Is there a gap in a qutrit chain with the moves 01 ↔ 02, 11 ↔ 12 and 21 ↔ 22?

Each site of an infinite chain has the states |0⟩, |1⟩, |2⟩, and H = Σhᵢ, where hᵢ acts on 2 consecutive sites as P₁ + P₂ + P₃ + P₄, with orthogonal projectors on
P₁: 2|01⟩ − 3|02⟩
P₂: 3|11⟩ − |12⟩
P₃: |21⟩ − |22⟩
P₄: |10⟩
Bound Δ, the infimum of the positive spectrum over all finite defects and domain walls between zero-energy states.

All bounds are rounded outwards (lower ones down, upper ones up). The percentage width comes from the printed bounds, as does the percentage after “at least”, which is rounded down.

The moves conserve the count N(1) + N(2). Up to period 3, the repeating pattern on which no term acts is 0.

Upper bounds. H maps a finite defect in such patterns only to other shapes and positions of it, and any positive level among these is at least Δ. A search of hundreds of defects for low levels gave these examples:
- …000 101 000…, …000 201 000…, …000 102 000… and …000 202 000… form a closed class, which stays in place. On it 13H = [[34,−6,−6,0], [−6,26,0,−6], [−6,0,26,−6], [0,−6,−6,18]]. Here the lowest level is (26 − 4√13)/13 ≤ 0.8906.
- …000 1 000… and …000 2 000… form a closed class, which stays in place. On it 13H = [[17,−6], [−6,9]]. Here the lowest level is (13 − 2√13)/13 ≤ 0.4453.
- …000 11 000…, …000 21 000…, …000 12 000… and …000 22 000… form a closed class, which stays in place. On it 130H = [[287,−60,−39,0], [−60,285,0,−65], [−39,0,53,−60], [0,−65,−60,155]]. Here the lowest level is at most 0.120230, a root of 3380x⁴ − 20280x³ + 39208x² − 25844x + 2575.

On 3 sites, h₁+h₂ splits the strings on which it acts into connected classes:
001 002 (and 1 more with this spectrum): [[4,−6], [−6,9]]/13, eigenvalues 0, 1
010 020: [[17,−6], [−6,9]]/13, characteristic polynomial 13x² − 26x + 9, eigenvalues (13 − 2√13)/13, (13 + 2√13)/13
011 012 021 022: [[157,−39,−60,0], [−39,53,0,−60], [−60,0,155,−65], [0,−60,−65,155]]/130, characteristic polynomial 845x⁴ − 3380x³ + 4225x² − 1690x + 36, eigenvalues 0.0226, 0.789, 1.21, 1.98
100: 1
101 102: [[17,−6], [−6,22]]/13, eigenvalues 1, 2
110 120: [[19,−3], [−3,1]]/10, characteristic polynomial 10x² − 20x + 1, eigenvalues (10 − 3√10)/10, (10 + 3√10)/10
111 112 121 122: [[18,−3,−3,0], [−3,10,0,−3], [−3,0,6,−5], [0,−3,−5,6]]/10, characteristic polynomial 500x⁴ − 2000x³ + 2500x² − 1000x + 9, eigenvalues 0.00921, 0.865, 1.14, 1.99
210 220: [[3,−1], [−1,1]]/2, characteristic polynomial 2x² − 4x + 1, eigenvalues (2 − √2)/2, (2 + √2)/2
211 212 221 222: [[14,−3,−5,0], [−3,6,0,−5], [−5,0,10,−5], [0,−5,−5,10]]/10, characteristic polynomial 20x⁴ − 80x³ + 100x² − 40x + 1, eigenvalues 0.0268, 0.770, 1.23, 1.97

Lower bounds. Let εₘ be the least nonzero level of m consecutive terms with open ends. Terms more than 1 apart commute, so their products are ≥ 0, and ‖h‖ ≤ 1. Squaring the block and adding its translates, as Knabe did, then gives Δ ≥ (mεₘ − 1)/(m − 1), which no length below makes positive. More flexibly, a semidefinite program makes Σᵢⱼhᵢhⱼ/(m − |i − j|) − γΣhᵢ/m + Y⊗1 − 1⊗Y ≥ 0 on the block, where Y acts on the excited states of m − 1 terms, within each class of strings that they connect. Over all translates Y cancels and only distant products are missing, so H² ≥ γH and Δ ≥ γ.
m | largest matrix | εₘ ≥ | in the class of | unknowns in Y | γ | seconds
2 | 4 | 0.00921 | 111 | 4 | fails (≈ −0.98) | 0.01
3 | 8 | 0.0225 | 0011 | 45 | 0.0992 | 0.06
4 | 16 | 0.0225 | 00011 | 222 | 0.120229 | 0.2
5 | 32 | 0.0225 | 000011 | – | not run | 0.06
6 | 64 | 0.0225 | 0000011 | – | not run | 0.1
7 | 128 | 0.0225 | 00000011 | – | not run | 0.4

What mattered at m = 4. Each version of that inequality is limited by a worst block state (uncertified), whose products at distance 0, 1, … add up to about the best γ, in units of its energy. With Y = 0 it has ≈0, ≈0, 50, 50% of its energy on successive terms (averaged over degenerate states), whereas Y forces equal shares.
version | % of its energy in the leading parts of h | products by distance | γ
Y = 0 | P₁: 50, P₃: 36, P₂: 14 | 1.000, −1.303, ≈0, ≈0 | none
no products beyond distance 1 | P₃: 60, P₂: 40 | 1.0000, −0.9513 | 0.0486
full | P₃: 37, P₄: 37, P₂: 14, P₁: 12 | 1.000, −0.896, 0.016, ≈0 | 0.120229

So 0.120229 ≤ Δ ≤ 0.120230, a width of under 0.001% of the upper bound. The level ε₇ ≤ 0.0226, with ≈0, ≈0, ≈0, ≈0, ≈0, 50, 50% of its energy on successive terms (averaged over its degenerate states), lies at least 81% below Δ: the ends put it inside the bulk gap.